Building Bazley's bound for ¹Σ⁺, ³Σ⁺ and ³Π in BeH₂⁴⁺ (line, R = 2 bohr)

Two electrons move in the continuum around fixed nuclei: Be, H(1) and H(2) lie on a line in that order, with spacing R, where R = 2. In atomic units Ĥ = h₁ + h₂ + 1/r₁₂, with h = −∇²/2 − 4/r_Be − 1/r_H(1) − 1/r_H(2). Energies omit the nuclear repulsion, 1/2 + 4/2 + 4/4 = 3.5. The point group is C∞v, of whose rotations about the z axis only multiples of 45° are used to sort the states. In each of the sectors ¹Σ⁺ (totally symmetric), ³Σ⁺ and ³Π (transforming like x), the levels are E₀ ≤ E₁ ≤ …, with each multiplet counted once. Which configurations carry the lower bound on E₀?

Bounds are rounded outwards (lower ones down, upper ones up). Gaps and percentages come from the printed numbers.

The states of h below −1.11 are counted by the eigenvalues above 1 of its Birman–Schwinger kernel. Expanding that in 1518 Sturmians, with a bound on the rest, shows that eigenvalue number 19 is at most 0.966, so there are only 18: 8×σ + 4×π + δ. Gaussian orbitals |i⟩ approximate those, and 7×σ + 3×π + δ more, marked °, allow for correlation. Bounds on their residuals prove h ≥ Σ eᵢ|i⟩⟨i| − 1.11(1 − P), where P projects on all 33. These are the main ones used below, with their radius about the centre of charge, their mean inverse distance from each kind of centre (which shows where they sit) and their e:

orbital | √⟨r²⟩ | ⟨1/r_Be⟩ | ⟨1/r_H(1)⟩ | ⟨1/r_H(2)⟩ | e
1σ | 1.08 | 4.00 | 0.50 | 0.25 | −8.752
2σ | 1.20 | 0.85 | 1.03 | 0.37 | −3.157
1π | 1.59 | 1.01 | 0.48 | 0.25 | −2.717
3σ | 2.11 | 1.03 | 0.37 | 0.21 | −2.571
4σ | 2.1 | 0.60 | 0.88 | 0.67 | −2.246
5σ | 2.8 | 0.42 | 0.71 | 0.81 | −1.717
2π | 2.3 | 0.50 | 0.57 | 0.36 | −1.708
6σ | 2.8 | 0.48 | 0.44 | 0.46 | −1.496
3π | 3.2 | 0.48 | 0.32 | 0.21 | −1.379
7σ | 3.8 | 0.48 | 0.25 | 0.17 | −1.292
4π | 3.3 | 0.36 | 0.39 | 0.42 | −1.180
5π° | 2.7 | 0.77 | 0.37 | 0.23 | −0.699
10σ° | 2.5 | 0.75 | 0.59 | 0.33 | −0.638
11σ° | 3.0 | 0.76 | 0.55 | 0.51 | −0.459
12σ° | 2.5 | 0.72 | 0.52 | 1.62 | −0.325
14σ° | 1.3 | 2.86 | 0.58 | 0.27 | 3.341
7π° | 1.3 | 2.72 | 0.49 | 0.25 | 3.463
15σ° | 1.3 | 6.33 | 0.49 | 0.25 | 5.949

Without repulsion a configuration has its bare energy, the sum of its e. A state with an electron outside P is only known to lie above −8.752 − 1.11 = −9.862, a ceiling on every bound from these orbitals. Bazley's projection restores part of the repulsion: by Cauchy–Schwarz, 1/r₁₂ is at least the operator that is (Q r₁₂ Q)⁻¹ on a set Q of configurations and 0 elsewhere, so that replacement lowers every level. A bound is set either by an eigenvalue of the matrix inside Q or by something left outside. Q starts from the lowest configuration. Each later step adds the lowest one outside if that holds the bound down, and otherwise the one that gains most at that step. The first few give a certificate: with their bare energies D on a diagonal and a rounded matrix M ≥ Q r₁₂ Q, completing squares in D + M⁻¹ − x leaves as many negative ones as there are eigenvalues below x. That is done with the exact M⁻¹ and shown rounded, without terms under 0.0005, and rounding M and x can leave it a little below the table's row for the same configurations. The conclusions use each table's last row, and not these short certificates.

¹Σ⁺ has 15·16/2 (σ⊗σ) + 7·8/2 (π⊗π) + 2·3/2 (δ⊗δ) = 151 configurations. From above, 128 correlated Gaussians give −15.1583, which leaves 2.3457 to recover from bare (1σ)².

added to Q | its bare energy | bound set by | E₀ ≥ | recovered
(1σ)² | −8.752 − 8.752 = −17.504 | Q's matrix | −15.676 | 77.9%
1σ 15σ° | −8.752 + 5.949 = −2.803 | Q's matrix | −15.633 | 79.8%
1σ 3σ | −8.752 − 2.571 = −11.323 | Q's matrix | −15.590 | 81.6%
1σ 11σ° | −8.752 − 0.459 = −9.211 | Q's matrix | −15.572 | 82.4%
1σ 7σ | −8.752 − 1.292 = −10.044 | Q's matrix | −15.548 | 83.4%
1σ 2σ | −8.752 − 3.157 = −11.909 | Q's matrix | −15.533 | 84.0%
1σ 12σ° | −8.752 − 0.325 = −9.077 | Q's matrix | −15.520 | 84.6%
all 151 |  | Q's matrix | −15.312 | 93.4%

For the first three, with x = −15.594:

rows of M | rows of M⁻¹, to four decimals | diagonal of D + M⁻¹ − x
0.548  −0.095  −0.125 | 1.9254  0.3222  0.1963 | 0.0154
−0.095  0.631  −0.104 | 0.3222  1.6584  0.1523 | 14.4494
−0.125  −0.104  1.397 | 0.1963  0.1523  0.7447 | 5.0157

The quadratic form is about 14.449(v₂ + 0.022v₁ + 0.011v₃)² + 5.014(v₃ + 0.038v₁)² + 0.0008v₁². Outside Q nothing is below 1σ 2σ at −11.909, so E₀ ≥ −15.594, against the table's −15.590.

³Σ⁺ has 15·14/2 (σ⊗σ) + 7·6/2 (π⊗π) + 2·1/2 (δ⊗δ) = 127 configurations. From above, 256 correlated Gaussians give −11.2334, which leaves 0.6756 to recover from bare 1σ 2σ.

added to Q | its bare energy | bound set by | E₀ ≥ | recovered
1σ 2σ | −8.752 − 3.157 = −11.909 | 1σ 3σ | −11.323 | 86.7%
1σ 3σ | −8.752 − 2.571 = −11.323 | Q's matrix | −11.291 | 91.5%
1σ 4σ | −8.752 − 2.246 = −10.998 | Q's matrix | −11.276 | 93.7%
1σ 6σ | −8.752 − 1.496 = −10.248 | Q's matrix | −11.268 | 94.9%
1σ 10σ° | −8.752 − 0.638 = −9.390 | Q's matrix | −11.260 | 96.1%
2σ 3σ | −3.157 − 2.571 = −5.728 | Q's matrix | −11.258 | 96.4%
2σ 14σ° | −3.157 + 3.341 = 0.184 | Q's matrix | −11.256 | 96.7%
all 127 |  | Q's matrix | −11.239 | 99.2%

For the first three, with x = −11.277:

rows of M | rows of M⁻¹, to four decimals | diagonal of D + M⁻¹ − x
1.618  −0.089  −0.492 | 0.6590  0.0442  0.1267 | 0.0270
−0.089  1.439  −0.039 | 0.0442  0.6982  0.0190 | 0.6522
−0.492  −0.039  2.572 | 0.1267  0.0190  0.4133 | 0.6923

The quadratic form is about 0.692(v₃ + 0.183v₁ + 0.028v₂)² + 0.652(v₂ + 0.062v₁)² + 0.0013v₁². Outside Q nothing is below 1σ 5σ at −10.469, so E₀ ≥ −11.277, against the table's −11.276.

³Π has 15·7 (σ⊗π) + 7·2 (π⊗δ) = 119 configurations. From above, 256 correlated Gaussians give −10.6314, which leaves 0.8376 to recover from bare 1σ 1π.

added to Q | its bare energy | bound set by | E₀ ≥ | recovered
1σ 1π | −8.752 − 2.717 = −11.469 | Q's matrix | −10.717 | 89.8%
1σ 3π | −8.752 − 1.379 = −10.131 | Q's matrix | −10.704 | 91.3%
1σ 5π° | −8.752 − 0.699 = −9.451 | Q's matrix | −10.688 | 93.2%
1σ 2π | −8.752 − 1.708 = −10.460 | Q's matrix | −10.681 | 94.1%
1σ 7π° | −8.752 + 3.463 = −5.289 | Q's matrix | −10.676 | 94.7%
1π 3σ | −2.717 − 2.571 = −5.288 | Q's matrix | −10.672 | 95.2%
1σ 4π | −8.752 − 1.180 = −9.932 | Q's matrix | −10.669 | 95.5%
all 119 |  | Q's matrix | −10.640 | 99.0%

For the first three, with x = −10.689:

rows of M | rows of M⁻¹, to four decimals | diagonal of D + M⁻¹ − x
1.330  −0.323  −0.225 | 0.8041  0.1277  0.1256 | 0.0241
−0.323  2.759  −0.737 | 0.1277  0.4185  0.1540 | 0.9765
−0.225  −0.737  2.190 | 0.1256  0.1540  0.5213 | 1.7593

The quadratic form is about 1.759(v₃ + 0.071v₁ + 0.088v₂)² + 0.963(v₂ + 0.121v₁)² + 0.0010v₁². Outside Q nothing is below 1σ 2π at −10.460, so E₀ ≥ −10.689, against the table's −10.688.

Taking out of the full Q every configuration with an orbital of one symmetry lowers the bounds by:

orbitals | ¹Σ⁺ | ³Σ⁺ | ³Π
σ | 2.192 (to bare (1σ)²) | 0.670 (to bare 1σ 2σ) | 0.829 (to bare 1σ 1π)
π | 0.069 | 0.005 | 0.829 (to bare 1σ 1π)
δ | 0.001 | under 0.001 | 0.007

The full bounds took 20 s. In the vector that attains each (uncertified), the slack comes from the projected repulsion and from replacing h by e. Those two parts reach from the unrounded bound up to that vector's own true energy, and so need not add up to the gap to the Gaussians' upper bound. That gap is also given relative to the ionization energy (the ion's ground energy, from a separate trial function, less this level's upper bound: −8.751 + 15.158 = 6.407 for ¹Σ⁺, −8.751 + 11.233 = 2.482 for ³Σ⁺, −8.751 + 10.631 = 1.880 for ³Π).

sector | leading weights | true − projected repulsion | ⟨h₁ + h₂⟩ − bare | gap
¹Σ⁺ | (1σ)² 0.988, 1σ 3σ 0.0039, 1σ 2σ 0.0024 | 2.2553 − 2.0954 = 0.1599 | 0.0078 | 0.1537 (2.4%)
³Σ⁺ | 1σ 2σ 0.937, 1σ 4σ 0.052, 1σ 6σ 0.0041 | 0.6104 − 0.6080 = 0.0024 | 0.0035 | 0.0056 (0.23%)
³Π | 1σ 1π 0.943, 1σ 2π 0.028, 1σ 3π 0.019 | 0.7597 − 0.7543 = 0.0054 | 0.0057 | 0.0086 (0.46%)